Classical spins with off-diagonal terms on the fcc lattice, with J₁, Γ₁ and J₂

The infinite fcc lattice consists of the integer points (x, y, z) with x + y + z even, with metric R² = x² + y² + z². Each site has a classical unit vector S in three dimensions, and each pair of class 1 has the energy J₁ S·S′ − Γ₁ n_αn_β(S_αS′_β + S_βS′_α) and each pair of class 2 has the energy J₂ S·S′. For the separation (x, y, z) from S to S′, n is the shortest integer vector along it, and α, β are the axes on which n is not zero.

class | R² | example | pairs per site
1 | 2 | (0,0,0) to (1,1,0) | 6
2 | 4 | (0,0,0) to (2,0,0) | 3

Bound the ground-state energy per site, E₀, for (J₁, Γ₁, J₂) = (6, −1, −3), (2, −3, 1), (4, −3, −1) and (1, 3, −1).

Decimal bounds are rounded outwards (lower ones down, upper ones up). Gaps come from the printed bounds.

The Luttinger–Tisza method relaxes |S| = 1 on every site to ⟨|S|²⟩ = 1 on average. The energy is then a quadratic form in Fourier modes, so E₀ ≥ min λ(k), where λ is the lowest eigenvalue of Λ = ½ Σ M e^(ik·r), summed over the separations r, with M the matrix of a bond S·MS′. Here k·r = ux + vy + wz. The nonzero upper entries are
Λ(x,x) = Λ(y,y) = Λ(z,z) = 2J₁(cos u cos v + cos u cos w + cos v cos w) + J₂(cos 2u + cos 2v + cos 2w)
Λ(x,y) = 2Γ₁ sin u sin v
Λ(x,z) = 2Γ₁ sin u sin w
Λ(y,z) = 2Γ₁ sin v sin w

Symmetric points of the zone, with some exact eigenvalues, are:
k₁ = (0°, 0°, 0°): 6J₁ + 3J₂ (×3)
k₂ = (180°, 0°, 0°): 3J₂ − 2J₁ (×3)
k₃ = (180°, 90°, 0°): J₂ − 2J₁ (×3)
k₄ = (90°, 90°, 90°): −2Γ₁ − 3J₂ (×2), 4Γ₁ − 3J₂

For (6, −1, −3), the largest singular value of M is 7 in class 1 and 3 in class 2, so term by term E₀ ≥ −6·7 − 3·3 = −51.
In floating point, λ = 27, −21, −15, 5 at the symmetric points. The least found is −21, at k₂. A grid of N steps along each reciprocal period misses at most B(2π/N)²/8, where B sums bounds on Λ's second derivatives in those phases. With B = 87, the grids N = 8, 64, 8192 (refined only where needed, in interval arithmetic) each have the least λ = −21, and so prove E₀ ≥ −27.8, −21.11, −21.0001, in 0.3 s.
Collinear spins with periods (1,0,1), (1,0,−1), (0,2,0), pointing along [0,0,−1] at (0,0,0); [0,0,1] at (1,1,0), have energies per site, coupling by coupling, of (−12, 0, −9) and E = −21. So −21.0001 ≤ E₀ ≤ −21. Relative to the size of the upper bound, the gaps were 143% (terms) and 0.00048% (Luttinger–Tisza, all from the grid and rounding).

For (2, −3, 1), the largest singular value of M is 5 in class 1 and 1 in class 2, so term by term E₀ ≥ −6·5 − 3·1 = −33.
Here λ = 15, −1, −3, −15 at the symmetric points. The least found is −15, at k₄. With B = 45, the grids N = 8, 64, 8192 each have the least λ = −15, and so prove E₀ ≥ −18.5, −15.055, −15.0001, in 0.3 s.
Collinear spins with periods (1,0,1), (0,1,1), (1,1,−2), pointing along [−1,−1,1] at (0,0,0); [1,1,−1] at (2,0,0), have energies (0, −12, −3) and E = −15. So −15.0001 ≤ E₀ ≤ −15. The gaps were 120% (terms) and 0.00067% (Luttinger–Tisza, all from the grid and rounding).

For (4, −3, −1), the largest singular value of M is 7 in class 1 and 1 in class 2, so term by term E₀ ≥ −6·7 − 3·1 = −45.
Here λ = 21, −11, −9, −9 at the symmetric points. The least found is −11.4786, at k = (166°, 40.5°, 40.5°). With B = 63, the grids N = 8, 64, 8192 have the least λ = −11.3137, −11.4747, −11.47858, and so prove E₀ ≥ −16.2, −11.551, −11.4786, in 3 s. The eigenvector there is linearly polarized.
Coplanar spins, optimized in the 8-site cell with periods (1,0,1), (0,2,0), (4,0,−4) (directions not listed), have energies (−7.92611, −0.28117, −2.80796) and E ≤ −11.0152. So −11.4786 ≤ E₀ ≤ −11.0152. The gaps were 309% (terms) and 4.2% (Luttinger–Tisza).

For (1, 3, −1), the largest singular value of M is 4 in class 1 and 1 in class 2, so term by term E₀ ≥ −6·4 − 3·1 = −27.
Here λ = 3, −5, −3, −3 at the symmetric points. The least found is −6, at k = (120°, 120°, 0°). With B = 36, the grids N = 8, 64, 8192 have the least λ = −5.8284, −5.9967, −6.0000, and so prove E₀ ≥ −8.7, −6.041, −6.0001, in 1 s. The eigenvector there is linearly polarized.
Noncoplanar spins, optimized in the 27-site cell with periods (3,3,0), (3,0,3), (0,3,3) (directions not listed), have energies (−1.4852, −4.4397, −0.0065) and E ≤ −5.9314. So −6.0001 ≤ E₀ ≤ −5.9314. The gaps were 355% (terms) and 1.2% (Luttinger–Tisza).